Self-gravitating matter in 2D: 16 fermions (8 up, 8 down)

In the 2D continuum, with ħ = G = m = 1, 16 fermions (8 up, 8 down) have H = Σ pᵢ²/2 − Σ 1/rᵢⱼ, with 120 pairs. Bound the lowest energy E at zero total momentum.

Final and intermediate bounds are rounded outwards (lower ones down, upper ones up). Gaps come from the printed bounds.

1. Pairs. Since Σ pᵢ² = Σ (pᵢ − pⱼ)²/16, H is 1/8 of a sum over pairs of −∇² − 8/r, whose lowest even and odd levels are −64 and −64/9. Ignoring the Pauli principle, E ≥ −15·64 = −960.
The swaps of internal states sum to at least the total content (column − row) of the Young diagram with rows 8, 8, which is 28 + 20 = 48. So on average at least 84 pairs are odd in space, and E ≥ −(1/8)(36·64 + 84·(64/9)) = −1088/3 ≥ −362.67.

2. Each particle as a nucleus. Following Lévy-Leblond, H = Σᵢ Σⱼ (pⱼ²/30 − 1/(2rᵢⱼ)) over j ≠ i. For each i the other 15 are independent fermions with levels −15/(8n²), where n = 1/2, 3/2, 5/2, … has 1, 3, 5, … orbitals.
For 16 choices of i they fill the shells as 2, 6, 7, and Σ 1/n² = 2/(1/4) + 6/(9/4) + 7/(25/4) = 884/75.
So E ≥ −(15/8)·(16·(884/75)) = −353.6.

3. A determinant. Fill the unit oscillator's orbitals, labelled by right and left circular quanta: (0,0) (1,0) (0,1) (2,0) (1,1) (0,2) (2,1) (1,2) for both spins. The pair distribution follows from the form factors ⟨a|e^(ik·r)|b⟩, quoted without e^(−x/2), where x = k²/2. Each mode contributes the Laguerre polynomial Lₙ(y) on the diagonal, and the squared modulus (m!/n!)y^(n−m)[Lₘ^(n−m)(y)]² between m < n quanta, with y = x/2.
The diagonal form factors sum to 16 − 14x + 7x²/2 − x³/4, whose square is 256 − 448x + 308x² − 106x³ + 77x⁴/4 − 7x⁵/4 + x⁶/16.
Exchange removes the sum of all squared moduli, 8 + 11x²/2 − 2x³ + 29x⁴/32 − 5x⁵/32 + x⁶/64 (each spin).
Halving the rest, Σ⟨e^(ik·rᵢⱼ)⟩ = (120 − 224x + 297x²/2 − 51x³ + 279x⁴/32 − 23x⁵/32 + x⁶/64)e^(−x). By Fourier transformation, xʲe^(−x) adds to ⟨rˢ⟩ the Gaussian's value times (−s/2)(1 − s/2)…(j − 1 − s/2).
In Σ⟨1/rᵢⱼ⟩ the powers of x count as 1, 1/2, 3/4, 15/8, … times √(π/2), which gives (120 − 112 + 891/8 − 765/8 + 29295/512 − 21735/1024 + 10395/4096)·√(π/2) ≥ 78.055.
No particle can lose a quantum, so the centre of mass is in its ground state, and the relative motion has the oscillator energy 28 + 15 = 43, half of it kinetic.
The best dilation gives E ≤ −78.055²/86 ≤ −70.84. Jensen's inequality with Σ⟨rᵢⱼ²⟩ = 688 would have given only −120³/(688·86) ≤ −29.20.

Result: −353.6 ≤ E ≤ −70.84. Relative to the trial state's total binding, 70.84, the gaps are 1255% (pairs), 412% (even and odd pairs) and 399% (Lévy-Leblond). As bosons in one Gaussian, the 16 would reach −(120·√(π/2))²/30 ≤ −753.98, so the Pauli principle costs at least 400.38.

Second case. With ħ = G = m = 1, 16 fermions with 6, 5 and 5 in three internal states have H = Σ pᵢ²/2 − Σ 1/rᵢⱼ, with 120 pairs.

1. Pairs. Since Σ pᵢ² = Σ (pᵢ − pⱼ)²/16, H is 1/8 of a sum over pairs of −∇² − 8/r, whose lowest even and odd levels are −64 and −64/9. Ignoring the Pauli principle, E ≥ −15·64 = −960.
The swaps of internal states sum to at least the total content (column − row) of the Young diagram with rows 6, 5, 5, which is 15 + 5 + 0 = 20. So on average at least 70 pairs are odd in space, and E ≥ −(1/8)(50·64 + 70·(64/9)) = −4160/9 ≥ −462.3.

2. Each particle as a nucleus. Following Lévy-Leblond, H = Σᵢ Σⱼ (pⱼ²/30 − 1/(2rᵢⱼ)) over j ≠ i. For each i the other 15 are independent fermions with levels −15/(8n²), where n = 1/2, 3/2, 5/2, … has 1, 3, 5, … orbitals.
For 16 choices of i they fill the shells as 3, 9, 3, and Σ 1/n² = 3/(1/4) + 9/(9/4) + 3/(25/4) = 16.48.
So E ≥ −(15/8)·(16·16.48) = −494.4.

3. A determinant. Fill the unit oscillator's orbitals, labelled by right and left circular quanta: (0,0) (1,0) (0,1) (2,0) (1,1) (0,2) for one internal state; (0,0) (1,0) (0,1) (2,0) (1,1) for two internal states.
The diagonal form factors sum to 16 − 10x + 5x²/4, whose square is 256 − 320x + 140x² − 25x³ + 25x⁴/16.
Exchange removes the sum of all squared moduli, 6 + 4x² − x³ + x⁴/4 (one internal state) and 5 + 5x²/2 − x³/2 + 9x⁴/64 (each of two internal states).
Halving the rest, Σ⟨e^(ik·rᵢⱼ)⟩ = (120 − 160x + 131x²/2 − 23x³/2 + 33x⁴/64)e^(−x).
In Σ⟨1/rᵢⱼ⟩ the powers of x count as 1, 1/2, 3/4, 15/8, … times √(π/2), which gives (120 − 80 + 393/8 − 345/16 + 3465/1024)·√(π/2) ≥ 88.917.
No particle can lose a quantum, so the centre of mass is in its ground state, and the relative motion has the oscillator energy 20 + 15 = 35, half of it kinetic.
The best dilation gives E ≤ −88.917²/70 ≤ −112.9. Jensen's inequality with Σ⟨rᵢⱼ²⟩ = 560 would have given only −120³/(560·70) ≤ −44.0.

Result: −462.3 ≤ E ≤ −112.9. Relative to the trial state's total binding, 112.9, the gaps are 750% (pairs), 309% (even and odd pairs) and 338% (Lévy-Leblond). As bosons in one Gaussian, the 16 would reach −(120·√(π/2))²/30 ≤ −753.9, so the Pauli principle costs at least 291.6.